Building the Kantorovich potential of four electrons on 10 sites of a triangular lattice

A finite lattice model has four electrons, at most one per site. Along two unit vectors at 60°, the sites are A (2,0), B (3,0), C (2,1), D (3,1), E (4,1), F (1,2), G (2,2), H (1,3), J (0,4), K (1,4):

  A B
   C D E
  F G
   H
  J K

The Coulomb pair energy 60/r is rounded to w = 60, 35, 30, 23, 20, 17, 17 at squared distances r² = 1, 3, 4, 7, 9, 12, 13. The mean occupations are ρ = A 0.35, B 0.35, C 0.75, D 0.35, E 0.2, F 0.95, G 0.45, H 0.3, J 0.15, K 0.15. A plan is a mixture of configurations (lists of occupied sites) with these means, and V is the least mean repulsion of any plan. No quantum state with these occupations has less.

The pair energies are
   B  C  D  E  F  G  H  J  K
A 60 60 35 23 35 30 23 17 17
B    60 60 35 30 35 23 17 17
C       60 30 60 60 35 23 23
D          60 35 60 30 20 23
E             23 35 23 17 20
F                60 60 35 30
G                   60 30 35
H                      60 60
J                         60

Given any potential u on the sites, call a configuration's repulsion minus its sum of u its net energy. If c is the lowest of the 210 net energies, averaging gives V ≥ c + Σ u_i ρ_i. Start from the Fermi–Amaldi potential, 3/4 of Σ_{j≠i} w_ij ρ_j, rounded: u = A 106, B 113, C 128, D 124, E 85, F 105, G 135, H 120, J 85, K 84. The lowest is AEGJ, with c = 152 − 106 − 85 − 135 − 85 = −259, so V ≥ −259 + 454.9 = 195.9.

If every lowest configuration has at most k electrons in a set S, but ρ(S) > k, raising u on S by δ gains δ(ρ(S) − k), until a fuller configuration ties. Each step scans many sets for an S with a large gain. It lists the configurations that are lowest, then one that ties with them soonest and its present net energy.
1. S = CFG has ρ = 2.15 but gets 1 from AEGJ. CEGJ has 2 there, at 195 − 128 − 85 − 135 − 85 = −238, so δ = 21. Now u = (106, 113, 149, 124, 85, 126, 156, 120, 85, 84), c = −280, V ≥ 220.05.
2. S = CF has ρ = 1.7 but gets at most 1 from AEGJ, CEGJ. CEFK has 2 there, at 186 − 149 − 85 − 126 − 84 = −258, so δ = 22. Now u = (106, 113, 171, 124, 85, 148, 156, 120, 85, 84), c = −302, V ≥ 235.45.
3. S = ABDFH has ρ = 2.3 but gets at most 1 from CEFK, CEGJ. BCFK has 2 there, at 220 − 113 − 171 − 148 − 84 = −296, so δ = 6. Now u = (112, 119, 171, 130, 85, 154, 156, 126, 85, 84), c = −308, V ≥ 243.25.
4. S = ABCDEFG has ρ = 3.4 but gets 3 from BCFK, CDFK, CEFK. AEFG has 4 there, at 206 − 112 − 85 − 154 − 156 = −301, so δ = 7. Now u = (119, 126, 178, 137, 92, 161, 163, 126, 85, 84), c = −329, V ≥ 246.05.
5. S = ABCDFGH has ρ = 3.5 but gets at most 3 from AEFG, BCFK, CDFK, CEFK. ADFG has 4 there, at 255 − 119 − 137 − 161 − 163 = −325, so δ = 4. Now u = (123, 130, 182, 141, 92, 165, 167, 130, 85, 84), c = −341, V ≥ 248.05.
6. S = CGH has ρ = 1.5 but gets 1 from ADFG, ADFH, AEFG, BCFK, CDFK. BCFG has 2 there, at 305 − 130 − 182 − 165 − 167 = −339, so δ = 2. Now u = (123, 130, 184, 141, 92, 165, 169, 132, 85, 84), c = −343, V ≥ 249.05.
7. S = ACF has ρ = 2.05 but gets at most 2 from ADFG, ADFH, AEFG, BCFG, BCFH, BCFK, BCGJ, CDFK. ACFG has 3 there, at 305 − 123 − 184 − 165 − 169 = −336, so δ = 7. Now u = (130, 130, 191, 141, 92, 172, 169, 132, 85, 84), c = −357, V ≥ 249.4.
8. S = CDEGHJ has ρ = 2.2 but gets at most 2 from ACFG, ADFG, ADFH, AEFG, BCFG, BCFH, BCFK, CDFK. CDFH has 3 there, at 280 − 191 − 141 − 172 − 132 = −356, so δ = 1. Now u = (130, 130, 192, 142, 93, 172, 170, 133, 86, 84), c = −359, V ≥ 249.6.
9. S = GHJK has ρ = 1.05 but gets 1 from ACFG, ADFG, ADFH, AEFG, BCFG, BCFH, CDFH, CDFJ, CDFK, CEFG, CEFH. ACGJ has 2 there, at 220 − 130 − 192 − 170 − 86 = −358, so δ = 1. Now u = (130, 130, 192, 142, 93, 172, 171, 134, 87, 85), c = −360, V ≥ 249.65.

The lowest configurations can now be mixed into ρ, and such a plan attains the bound:
probability | configuration | repulsion | sum of u
0.25 | BCFH | 60 + 30 + 23 + 60 + 35 + 60 = 268 | 628
0.15 | AEFG | 23 + 35 + 30 + 23 + 35 + 60 = 206 | 566
0.15 | CDFK | 60 + 60 + 23 + 35 + 23 + 30 = 231 | 591
0.1 | ADFG | 35 + 35 + 30 + 35 + 60 + 60 = 255 | 615
0.1 | BCFG | 60 + 30 + 35 + 60 + 60 + 60 = 305 | 665
0.1 | CDFJ | 60 + 60 + 23 + 35 + 20 + 35 = 233 | 593
0.05 | ACFG | 60 + 35 + 30 + 60 + 60 + 60 = 305 | 665
0.05 | ACGJ | 60 + 30 + 17 + 60 + 23 + 30 = 220 | 580
0.05 | CEFH | 30 + 60 + 35 + 23 + 23 + 60 = 231 | 591
Hence V = 0.25·268 + 0.15·206 + 0.15·231 + 0.1·255 + 0.1·305 + 0.1·233 + 0.05·305 + 0.05·220 + 0.05·231 = 249.65, which is 53.4 below the mean field, Σ_{i<j} w_ij ρ_i ρ_j ≈ 303.05. Relative to that 53.4, the gap was 101% initially, 27% after step 2, 3.0% after step 5, 0.47% after step 7 and 0.094% after step 8.

Since c doesn't depend on ρ, the same u is a tangent bound for every other density:
charge moved | tangent bound | exact | an optimal plan
0.1 from B to C | 249.65 + 0.1·62 = 255.85 | 255.85 | 0.15 ACFG + 0.15 BCFH + 0.15 CDFK + 0.15 CEFH + 0.1 ADFG + 0.1 BCFG + 0.1 CDFJ + 0.05 ACGJ + 0.05 AEFG
0.1 from B to H | 249.65 + 0.1·4 = 250.05 | 250.65 | 0.25 BCFH + 0.2 ADFG + 0.15 CDFK + 0.15 CEFH + 0.1 CFGJ + 0.05 ACFG + 0.05 ACGJ + 0.05 AEFG
0.45 from F to B | 249.65 − 0.45·42 = 230.75 | 240.75 | 0.15 ABFG + 0.15 BCDH + 0.15 BCEF + 0.15 BCGJ + 0.1 ACDH + 0.1 ADFG + 0.1 BCFK + 0.05 BCEH + 0.05 BCGK
0.55 from C to G | 249.65 − 0.55·21 = 238.1 | 248.4 | 0.25 ADFG + 0.25 BFGH + 0.1 AEFG + 0.1 CFGK + 0.1 DFGJ + 0.05 BFGJ + 0.05 BFGK + 0.05 CEFG + 0.05 CEGH